Temple's bound with a proved gap for o-xylylene in the Hubbard model

The molecule is C₈H₈, with the SMILES C=C1C=CC=CC1=C. Its eight carbons, numbered in that order, have one π orbital each, and the eight bonds are 1–2–…–8 and 2–7. The Hamiltonian is H = −t Σ hᵢⱼ + U Σ nᵢ↑nᵢ↓, where hᵢⱼ = Σσ (c†ᵢσ cⱼσ + h.c.) hops along a bond. Here t = 1 and U = 1, so energies are in units of t.

With eight π electrons and total spin 0, this finite lattice model has 1,764 multiplets, with energies E₀ ≤ E₁ ≤ …. We bound E₀ from both sides, using only products of the Hamiltonian with vectors.

Bounds are rounded outwards: lower ones (including Temple's ρ) down, and upper ones (the mean energies) up. Differences and percentages come from the printed numbers.

Temple's inequality says that a state with mean energy m and variance σ² gives E₀ ≥ m − σ²/(ρ − m), provided that m < ρ ≤ E₁. It follows from ⟨(H − E₀)(H − ρ)⟩ ≥ 0. A Ritz value for E₁ is an upper bound, so it can't serve as ρ. But the repulsion is positive, so no level Eⱼ falls as U grows, and at U = 0 all are known. The Hückel levels are ±2.1935, ±1.2950, ±1.1935 and ±0.2950. Listing their occupations from the lowest up, the free singlets begin:

level | occupations | energy
E₀ | 2222 | −9.9540
E₁ | 22211 | −9.3640
E₂ | 22202 | −8.7740
E₃–E₄ | 222101, 22121 | −8.4655
E₅–E₆ | 2221001, 21221 | −8.3640
E₇–E₈ | 222011, 22112 | −7.8755
E₉–E₁₀ | 2220101, 21212 | −7.7740
E₁₁ | 221201 | −7.5670
E₁₂–E₁₅ | 22210001, 2212001, 212201, … | −7.4655
E₁₆ | 2122001 | −7.3640
E₁₇–E₂₀ | 222002, 221111, 22022 | −6.9770
E₂₁–E₂₈ | 22201001, 2220011, 2211101, … | −6.8755
E₂₉–E₃₂ | 2220002, 2121101, 20222 | −6.7740
E₃₃–E₃₄ | 22120001, 122201 | −6.5670

The free E₁ gives ρ = −9.365, but at U = 1 the best trial state has m = −8.1323076, which is above it. So start from E₃₃ ≥ −6.567 and raise U in steps, with the start and the steps planned from the numerical low spectrum up to the final U. Eⱼ ≥ x means that at most j levels lie below x, so finding i of them in a window under x leaves at most j − i below the window, there and at all larger U. Residuals verify each value to 10⁻⁴ (0.05 s in all, without the planning).

U | known | eigenvalues found below that | conclusion
0.05 | E₃₃ ≥ −6.567 | −6.6443, −6.6625, −6.6716, −6.6772, −6.7467, −6.7600, −6.7630, −6.7655, −6.7657, −6.7754, −6.7759, −6.7891, −6.8468, −6.8706, −6.8724, −6.8825 | E₁₇ ≥ −6.883
0.2 | E₁₇ ≥ −6.883 | −6.9273, −7.0102, −7.0678, −7.0701, −7.0759, −7.1419, −7.3447, −7.3802, −7.4353, −7.4860 | E₇ ≥ −7.487
0.4 | E₇ ≥ −7.487 | −7.5159, −7.5916, −7.5927, −7.6922 | E₃ ≥ −7.693
0.55 | E₃ ≥ −7.693 | −7.7293 | E₂ ≥ −7.730
0.75 | E₂ ≥ −7.730 | −7.7802 | E₁ ≥ −7.781

So ρ = −7.781 is valid at U = 1, whereas such a chain from E₁₁ or E₁₇ is estimated to end near −8.09 or −7.88. The trial states are Lanczos vectors grown from the free ground singlet, which has Σ⟨nᵢ↑nᵢ↓⟩ = 8×0.250 = 2.000, and so m ≈ −9.9540 + 1×2.000. The tridiagonal matrix begins with −7.95, −2.92, −2.14, 0.29, 0.81 on its diagonal and 0.85, 2.14, 3.45, 4.09 beside it. Lehmann's bound is Temple's for the vector of the same Krylov space that makes it highest. Widths are shares of the 0.179 that m gains in all.

Lanczos steps | m ≥ E₀ | σ² | ρ − m | Temple | width | Lehmann | width
0 | −7.953 | 0.722 | 0.172 | −12.2 | 2373% | −12.2 | 2373%
1 | −8.093 | 0.120 | 0.312 | −8.48 | 216% | −8.43 | 188%
2 | −8.116 | 0.0538 | 0.335 | −8.28 | 92% | −8.23 | 64%
3 | −8.125 | 0.0238 | 0.344 | −8.195 | 39% | −8.166 | 23%
4 | −8.129 | 0.0123 | 0.348 | −8.165 | 20% | −8.148 | 11%
6 | −8.1318 | 0.00239 | 0.3508 | −8.1387 | 3.9% | −8.1355 | 2.1%
8 | −8.132266 | 0.000195 | 0.351266 | −8.13283 | 0.32% | −8.13265 | 0.21%
10 | −8.132302 | 0.000038 | 0.351302 | −8.13242 | 0.066% | −8.132361 | 0.033%
12 | −8.1323076 | 0.0000028 | 0.3513076 | −8.132316 | 0.0047% | −8.132314 | 0.0036%

Taking E₀ ≈ −8.1323076, after two steps the upper bound is off by 0.016 and Temple's by 0.15. The inequality allows the admixed states to sit at ρ, 0.351 above E₀, while their typical excitation energy σ²/(m − E₀) is 0.0538/0.016 ≈ 3.4. The numerical E₁ ≈ −7.284 in place of ρ would narrow Temple's last bracket by a factor of 2.41. Temple's last bound is −8.132316, and Lehmann's best gives −8.132314 ≤ E₀ ≤ −8.1323076. This singlet is nondegenerate, with the next at least 0.3513076 higher.